Order of two Bloch levels at Γ in an orthorhombic lattice with space group Pmmn

A particle in the infinite continuum has H = −∇² + V, with

V = 0.5 C₁ + 0.4 C₂ + 0.4 C₃
C₁ = cos z
C₂ = sin x sin z
C₃ = sin y sin z

The coordinates are the phases bᵢ·r of the cell's reciprocal basis, so ∇² = ∂x² + 1.5∂y² + 2∂z², with energies in units of ħ²b₁²/2m. Reciprocal vectors G = (h, j, l) have integer entries, and |G|² = h² + 1.5j² + 2l².

At Bloch vector k = (0, 0, 0), sector A is even under (x, y, z) → (x, −y + π, z), and odd under (−x + π, y, z) and (x + π, y + π, −z). Sector B is even under (−x + π, y, z) and (x, −y + π, z), and odd under (x + π, y + π, −z). Bound their lowest levels, E_A and E_B, and Δ = E_B − E_A.

Bounds are rounded outwards (lower ones down, upper ones up). Percentages, and bounds on Δ for this V, come from the printed numbers.

Term by term V ≥ −(0.5×1 + 0.4×1 + 0.4×1) = −1.3, and subdividing the cell proves V ≥ v = −0.944.

Sector A has symmetrized waves of kinetic energy 1, 3, 4.5, …, of which seven are needed.

function | kinetic energy t | mean square
f₁ = cos x | 1 | 1/2
f₂ = cos x cos z | 3 | 1/4
f₃ = cos x sin y sin z | 4.5 | 1/8
f₄ = sin 2x sin z | 6 | 1/4
f₅ = cos x cos 2z | 9 | 1/4
f₆ = cos x sin y sin 2z | 10.5 | 1/8
f₇ = sin 2x sin 2z | 12 | 1/4

C₁f₁ = f₂
C₂f₁ = (1/2) f₄
C₃f₁ = f₃
Vf₁ = 0.5 f₂ + 0.4 f₃ + 0.2 f₄
C₁f₂ = (1/2) f₁ + (1/2) f₅
C₂f₂ = (1/4) f₇
C₃f₂ = (1/2) f₆
Vf₂ = 0.25 f₁ + 0.25 f₅ + 0.2 f₆ + 0.1 f₇

So f₁ has energy θ = 1, and squared couplings (after normalization) w₂ = 0.5²/2 = 0.125, w₃ = 0.4²/4 = 0.04 and w₄ = 0.2²/2 = 0.02. Orthogonal to f₁ and f₂, H ≥ t + v ≥ 4.5 − 0.944 = 3.556. So E = 0.919 is a lower bound if the Schur complement of H − E on f₁ and f₂ is nonnegative. Each other function lowers that by at most the product of its couplings over t + v − E, which leaves 1/2 × [[a, b], [b, c]], with
a = 0.081 − 0.04/2.637 − 0.02/4.137 ≥ 0.0609
c = 1.0405 − 0.03125/7.137 − 0.01/8.637 − 0.005/10.137 ≥ 1.0344
b = 0.25
As a > 0 and ac ≥ b², E_A ≥ 0.919. From above, f₁ + u f₂ has energy (1 + 0.5 u + 1.5 u²)/(1 + 0.5 u²), and u = −0.24 gives E_A ≤ 0.940.

Sector B starts at t = 1, 1.5, 2, …, of which nine are needed.

function | t | mean square
g₁ = sin x | 1 | 1/2
g₂ = sin z | 2 | 1/2
g₃ = sin x cos z | 3 | 1/4
g₄ = sin x sin y sin z | 4.5 | 1/8
g₅ = cos 2x sin z | 6 | 1/4
g₆ = sin 2z | 8 | 1/2
g₇ = sin x cos 2z | 9 | 1/4
g₈ = sin x sin y sin 2z | 10.5 | 1/8
g₉ = cos 2x sin 2z | 12 | 1/4

C₁g₁ = g₃
C₂g₁ = (1/2) g₂ − (1/2) g₅
C₃g₁ = g₄
Vg₁ = 0.2 g₂ + 0.5 g₃ + 0.4 g₄ − 0.2 g₅
C₁g₃ = (1/2) g₁ + (1/2) g₇
C₂g₃ = (1/4) g₆ − (1/4) g₉
C₃g₃ = (1/2) g₈
Vg₃ = 0.25 g₁ + 0.1 g₆ + 0.25 g₇ + 0.2 g₈ − 0.1 g₉

Here θ = 1, and w₂ = 0.2² = 0.04, w₃ = 0.5²/2 = 0.125, w₄ = 0.4²/4 = 0.04 and w₅ = 0.2²/2 = 0.02. Keeping g₁ and g₃, with E = 0.555 below 1.5 − 0.944:
a = 0.445 − 0.04/0.501 − 0.04/3.001 − 0.02/4.501 ≥ 0.3473
c = 1.2225 − 0.01/6.501 − 0.03125/7.501 − 0.01/9.001 − 0.005/10.501 ≥ 1.2152
b = 0.25
As a > 0 and ac ≥ b², E_B ≥ 0.555. From above, g₁ + u g₃ has energy (1 + 0.5 u + 1.5 u²)/(1 + 0.5 u²), and u = −0.24 gives E_B ≤ 0.940.

So far −0.385 ≤ Δ ≤ 0.021, which leaves the order open. Now let P project on a sector's n functions of least kinetic energy, listed above or not. Ritz's upper bound ignores the rest. Schur's lower bound keeps the couplings to them, but lowers V to −0.944 among them. Aronszajn's lowers W = V + 0.944 ≥ 0 to WP(PWP)⁻¹PW, and also bounds the second level, which Temple's inequality needs.

sector | n | Ritz (upper) | Schur | Aronszajn | Temple | (upper − best lower)/splitting | time
A | 1 | 1.00 | 0.87 | 0.88 | 0.85 | 303% | 4 ms
A | 3 | 0.9285 | 0.9233 | 0.9234 | 0.9178 | 13% | 4 ms
A | 7 | 0.92460 | 0.92422 | 0.92422 | 0.92313 | 0.96% | 4 ms
A | 16 | 0.9242627 | 0.9242595 | 0.9242596 | 0.9242428 | 0.0078% | 5 ms
A | 36 | 0.92425981 | 0.92425979 | 0.92425979 | 0.92425964 | 5.0×10⁻⁵% | 7 ms
B | 1 | 1.00 | 0.55 | 0.55 | no bound | 1135% | 4 ms
B | 3 | 0.96 | 0.83 | 0.85 | 0.46 | 277% | 4 ms
B | 7 | 0.8894 | 0.8836 | 0.8838 | 0.8334 | 14% | 4 ms
B | 16 | 0.88483 | 0.88458 | 0.88459 | 0.88028 | 0.61% | 5 ms
B | 36 | 0.88461126 | 0.88461040 | 0.88461041 | 0.88458006 | 0.0021% | 7 ms
B | 80 | 0.88461045 | 0.88461044 | 0.88461044 | 0.88461044 | 2.5×10⁻⁵% | 14 ms

Hence −0.03964937 ≤ Δ ≤ −0.03964934, and B is lower. Among all the levels at this k (uncertified), E_A is band 3 and E_B is band 2.

First-order perturbation theory gives Δ = 0, missing the splitting. Second order gives 1 − 0.125/2 − 0.04/3.5 − 0.02/5 ≈ 0.92207 for A, which is provably too low, by about 5.5% of |Δ|. For B it gives 1 − 0.04/1 − 0.125/2 − 0.04/3.5 − 0.02/5 ≈ 0.88207, which is provably too low, by about 6.4% of |Δ|.

By Hellmann–Feynman, ⟨C⟩ is a level's slope in that term's amplitude. Every term has mean 0 in f₁ and g₁. The means in the converged states are uncertified, and the last column is proved.

term | mean in state A | in state B | Δ without the term
C₁ | −0.24 | −0.22 | [−0.0428, −0.0427]
C₂ | −0.02 | −0.21 | [−0.000001, 0.000001]
C₃ | −0.05 | −0.07 | [−0.0358, −0.0357]